Four strictly correlated electrons in a dome-shaped dot with a dome-shaped core

In the continuous plane, four electrons have a density ρ that is the sum of a part ∝ (1 − r²/4)^(3/2) for r < 2, holding 1, and a part ∝ (1 − r²/100)² for r < 10, holding 3. Pairs at distance d repel with w = 1/d. V is the least mean repulsion of any plan, a joint distribution of the 4 positions with density ρ.

Bounds on V are rounded outwards (lower ones down, upper ones up), and percentages come from the printed numbers.

A first bound uses only ∫r²ρ = 1·(8/7) + 3·25 = 533/7. As Σ_{i<j} d² = 4Σ|r_i|² − |Σr_i|², the mean d² of the 6 pairs is at most (2/3)·(533/7) ≈ 50.8, and since w is falling and convex in d², V is at least 6 times w at that d²: V ≥ 0.84.

Upper bounds. The mean number N(r) within r is 1, 2, … at r = 1.41, 3.56, 5.54. Cut ρ into 1600 thin annuli of equal weight, deal them into 400 equally likely configurations, optimize each one's angles and rotate it at random. Placing electrons at N(r) = t, 1 + t, 2 + t, … for 0 < t < 1 gives V ≤ 1.119668, the zigzag t, 2 − t, 2 + t, 4 − t gives 1.078267, and annealing the deal gives 1.076495 (3 s).

Lower bounds. Suppose w ≥ g = u(r) + u(r′) + Σ_{l≤L} K_l(r, r′) cos lθ at all radii and mutual angles θ, where each kernel K_l is positive semidefinite. Summed over all pairs and self-pairs, its term is a sum of squared multipole moments, which average at least those of ρ (zero for l > 0). So V ≥ 3∫ρu + ½∬ρρK₀ − ½Σ∫ρK_l(r, r). A semidefinite program finds g in 18 radial splines, and interval arithmetic checks it everywhere, lowering it slightly where needed. Gaps to the best plan are relative to its repulsion:
L | unknowns | V ≥ | gap | time | g at r = r′ = 3.6
0 | 171 | 0.967948 | 10% | 5 s | 0.139
1 | 342 | 1.076271 | 0.021% | 7 s | 0.189 + 0.058 cos θ
2 | 513 | 1.076285 | 0.020% | 6 s | 0.191 + 0.060 cos θ + 0.001 cos 2θ
3 | 684 | 1.076300 | 0.018% | 7 s | 0.190 + 0.059 cos θ + 0.001 cos 2θ
Terms of g under 0.0005 in size are left out.

So 1.076300 ≤ V ≤ 1.076495. What follows is uncertified.

The bound's derivative approximates the Kantorovich potential v = δV/δρ; a trap −v would balance the repulsion. The last three columns are averages over the best plan, for an electron at r and for the count within r:
r | N(r) | ρ | v − v(7.7) | r² × outward force | distance to nearest neighbour | count's variance
0.54 | 0.20 | 0.21 | 0.626 | 0.02 | 3.5 | 0.16
1 | 0.60 | 0.16 | 0.587 | 0.11 | 3.1 | 0.24
1.4 | 0.99 | 0.10 | 0.538 | 0.27 | 2.8 | 0.01
2.2 | 1.41 | 0.026 | 0.430 | 0.63 | 3.1 | 0.24
3.1 | 1.78 | 0.023 | 0.321 | 1.07 | 3.6 | 0.17
4 | 2.22 | 0.020 | 0.229 | 1.47 | 4.2 | 0.19
4.7 | 2.58 | 0.017 | 0.170 | 1.73 | 4.7 | 0.31
5.5 | 2.98 | 0.014 | 0.113 | 1.97 | 5.4 | 0.43
6.4 | 3.38 | 0.010 | 0.0599 | 2.17 | 6.4 | 0.24
7.7 | 3.80 | 0.0047 | 0 | 2.37 | 7.1 | 0.16

How closely the rounded series for g follow w at r = r′ = 3.6 (rounded and not yet lowered, they can slightly exceed it):
θ | w | L = 1 | L = 2 | L = 3
15° | 1.064 | 0.245 | 0.250 | 0.248
30° | 0.537 | 0.239 | 0.243 | 0.242
45° | 0.363 | 0.230 | 0.233 | 0.232
60° | 0.278 | 0.218 | 0.221 | 0.219
75° | 0.228 | 0.204 | 0.206 | 0.204
90° | 0.196 | 0.189 | 0.190 | 0.189
105° | 0.175 | 0.174 | 0.175 | 0.174
120° | 0.160 | 0.160 | 0.161 | 0.160
150° | 0.144 | 0.139 | 0.140 | 0.139
180° | 0.139 | 0.131 | 0.132 | 0.132

Each program's dual is a relaxed pair distribution. In any plan 4 + 2⟨Σ_{i<j} cos lθ⟩ is a mean square, but these distributions need to keep it nonnegative only for l ≤ L:
l | L = 1 | L = 2 | L = 3 | plan
1 | 0.5 | 0.5 | 0.5 | 0.4
2 | 0.5 | 0.5 | 0.5 | 0.5
3 | 6 | 6 | 6 | 6
4 | 6 | 6 | 6 | 6
5 | 2.5 | 1.2 | 1.3 | 1.3
6 | 5 | 5 | 4 | 4

Some of the plan's configurations, as radii and angles from the outermost, with their repulsion before rounding:
5.4 at 0°, 4.3 at 127°, 3.4 at 242°, 0.38 at 37°: repulsion 1.10
6.9 at 0°, 4.1 at 133°, 2.8 at 246°, 0.67 at 33°: repulsion 1.08
8.4 at 0°, 4.0 at 141°, 2.5 at 252°, 0.90 at 39°: repulsion 1.05
6.7 at 0°, 5.2 at 160°, 1.9 at 263°, 1.1 at 73°: repulsion 1.07
6.2 at 0°, 5.9 at 174°, 1.5 at 268°, 1.3 at 86°: repulsion 1.08